Ground-state bootstrap of a triangle of double wells

On the whole of ℝ³, with ħ = 1, H = ½(p_x² + p_y² + p_z²) + V and
  V = −(x² + y² + z²) + 0.5(x⁴ + y⁴ + z⁴) + 0.5[(x − y)² + (x − z)² + (y − z)²].
Bound the ground energy E₀ on both sides.

Bounds, including derived ones, are rounded outwards (lower ones down, upper ones up). Widths and growth factors come from the printed numbers, and keep two significant digits.

Expanded, V = 0.5x⁴ + 0.5y⁴ + 0.5z⁴ − xy − xz − yz. The ground state is invariant under (x, y, z) → (−x, −y, −z), (y, z) → (z, y) and (x, y) → (y, x). The partial derivatives of V are
  V_x = 2x³ − y − z
  V_y = 2y³ − x − z
  V_z = 2z³ − x − y
Stationarity, ⟨[H, O]⟩ = 0, gives
  O = xp_x: ⟨p_x²⟩ = 2⟨x⁴⟩ − ⟨xy⟩ − ⟨xz⟩
So E₀ = ⟨ε⟩, with ε = 1.5x⁴ + 1.5y⁴ + 1.5z⁴ − 2xy − 2xz − 2yz.

Every state has ⟨O†O⟩ ≥ 0, and the ground state also has ⟨O†[H, O]⟩ ≥ 0, as O cannot lower its energy. For O = ∂_x + W, with a polynomial W, these are ⟨P⟩ ≥ 0 and ⟨N⟩ ≥ 0, where
  P = xV_x + W² − W_x, N = ½V_xx − 2WV_x + 0.5|∇W|², and likewise in the other variables.

From below:
  O = ∂_x + 1.2x − 0.5y − 0.5z: P₁ = 2x⁴ + 1.44x² − 2.2xy − 2.2xz + 0.25y² + 0.5yz + 0.25z² − 1.2
  O = ∂_y − 0.5x + 1.2y − 0.5z: P₂ = 2y⁴ + 0.25x² − 2.2xy + 0.5xz + 1.44y² − 2.2yz + 0.25z² − 1.2
  O = ∂_z − 0.5x − 0.5y + 1.2z: P₃ = 2z⁴ + 0.25x² + 0.5xy − 2.2xz + 0.25y² − 2.2yz + 1.44z² − 1.2
  ε − 0.5P₁ − 0.5P₂ − 0.5P₃ = 0.5x⁴ + 0.5y⁴ + 0.5z⁴ − 0.97x² − 0.05xy − 0.05xz − 0.97y² − 0.05yz − 0.97z² + 1.8
This equals 0.2 + vᵀGv, where the positive pivots of G's Gaussian elimination show that it is a sum of squares:
  v = (z², yz, y², xz, xy, x², 1), G = [0.5, 0, −0.02, 0, 0.011, −0.02, −0.485; 0, 0.04, 0, −0.011, −0.011, 0.011, −0.025; −0.02, 0, 0.5, 0.011, 0, −0.02, −0.485; 0, −0.011, 0.011, 0.04, −0.011, 0, −0.025; 0.011, −0.011, 0, −0.011, 0.04, 0, −0.025; −0.02, 0.011, −0.02, 0, 0, 0.5, −0.485; −0.485, −0.025, −0.485, −0.025, −0.025, −0.485, 1.6], pivots ≈ 0.50, 0.040, 0.50, 0.037, 0.031, 0.49, 0.036
Hence E₀ ≥ 0.2.

From above:
  O = ∂_x + 2.2x − 0.2y − 0.2z: N₄ = −8.8x⁴ + 0.8x³y + 0.8x³z + 3x² + 4.4xy + 4.4xz − 0.4y² − 0.8yz − 0.4z² + 2.46
  O = ∂_y − 0.2x + 2.2y − 0.2z: N₅ = 0.8xy³ − 8.8y⁴ + 0.8y³z − 0.4x² + 4.4xy − 0.8xz + 3y² + 4.4yz − 0.4z² + 2.46
  O = ∂_z − 0.2x − 0.2y + 2.2z: N₆ = 0.8xz³ + 0.8yz³ − 8.8z⁴ − 0.4x² − 0.8xy + 4.4xz − 0.4y² + 4.4yz + 3z² + 2.46
  −ε − 0.22N₄ − 0.22N₅ − 0.22N₆ = 0.436x⁴ − 0.176x³y − 0.176x³z − 0.176xy³ − 0.176xz³ + 0.436y⁴ − 0.176y³z − 0.176yz³ + 0.436z⁴ − 0.484x² + 0.24xy + 0.24xz − 0.484y² + 0.24yz − 0.484z² − 1.6236
This equals −2.18 + vᵀGv:
  v = (z², yz, y², xz, xy, x², 1), G = [0.436, −0.088, −0.044, −0.088, −0.0066, −0.044, −0.242; −0.088, 0.088, −0.088, 0.0066, 0.0066, −0.0066, 0.12; −0.044, −0.088, 0.436, −0.0066, −0.088, −0.044, −0.242; −0.088, 0.0066, −0.0066, 0.088, 0.0066, −0.088, 0.12; −0.0066, 0.0066, −0.088, 0.0066, 0.088, −0.088, 0.12; −0.044, −0.0066, −0.044, −0.088, −0.088, 0.436, −0.242; −0.242, 0.12, −0.242, 0.12, 0.12, −0.242, 0.5564], pivots ≈ 0.44, 0.070, 0.30, 0.065, 0.065, 0.051, 0.024
Hence E₀ ≤ 2.18.

Give weight 1 to x, y and z and weight 2 to each momentum. Both conditions, for all O up to a total weight, and stationarity, for products of two such O, form a semidefinite program in the moments. Its least and greatest ⟨H⟩ bound E₀, and its duals are checked exactly. The width between the bounds is relative to the zero-point energy, E₀ − min V ≈ 2.85.

constraints | free moments | lower | upper | width | seconds
⟨V⟩ with position moments only | 6 | −1.5001 | none | — | 0.02
weight 2, without ⟨O†[H, O]⟩ ≥ 0 | 6 | 0.28 | none | — | 0.02
weight 2 (13 operators) | 6 | 0.28 | 2.08 | 0.63 | 0.04
weight 3 (32 operators) | 15 | 1.334 | 1.55 | 0.076 | 0.1
weight 4 (71 operators) | 29 | 1.35431 | 1.378 | 0.0083 | 0.4
weight 5 (140 operators) | 54 | 1.3547243 | 1.35487 | 5.1×10⁻⁵ | 3
weight 6 (259 operators) | 92 | 1.35472712 | 1.35472746 | 1.2×10⁻⁷ | 30

Trial states give E₀ ≤ 1.59 (Hartree product) and E₀ ≤ 1.35472716 (24 oscillator states a variable). The bootstrap's upper bound passes the first at weight 3.

With constraints left out at weight 5, each bound's distance from the opposite end of the best interval, [1.35472712, 1.35472716], grows by the factor in brackets:

restriction | lower | upper
momenta appear in no product | 1.324 (×11000) | 1.71 (×2500)
no product of two momenta | 1.35447 (×90) | 1.3641 (×66)
no O above weight 2 mixes variables | 1.3506 (×1400) | 1.397 (×300)
⟨O†O⟩ only without momenta | 1.35432 (×140) | 1.3597 (×35)
⟨O†O⟩ only to weight 4 | 1.354696 (×11) | 1.3583 (×25)

The same constraints bound other means. The further columns are uncertified.

mean of | certified at weight 5 | a loose optimum at weight 2, without ⟨O†[H, O]⟩ ≥ 0 | Hartree product state
x² | [0.49572, 0.49580] | 1.020 | 0.45
xy | [0.22679, 0.22688] | 0.73 | 0.11
x⁴ | [0.60344, 0.60357] | 1.041 | 0.50
p_x² | [0.75329, 0.75340] | 0.61 | 0.78

The loose optimum has ⟨x⁴⟩/⟨x²⟩² = 1.00, as if |x| took a single value, while the true ratio is in [2.454, 2.457]. The covariance of x and y is in [0.22679, 0.22688], so they are correlated. O = x + 0.83y + 0.83z − 0.06x³ − 0.04x²y − 0.04x²z − 0.12xy² − 0.12xz² has zero mean, ⟨O[H, O]⟩ ≤ 0.8967 and ⟨O²⟩ ≥ 1.7641, so E₁ − E₀ ≤ 0.509 (diagonalization gives 0.497).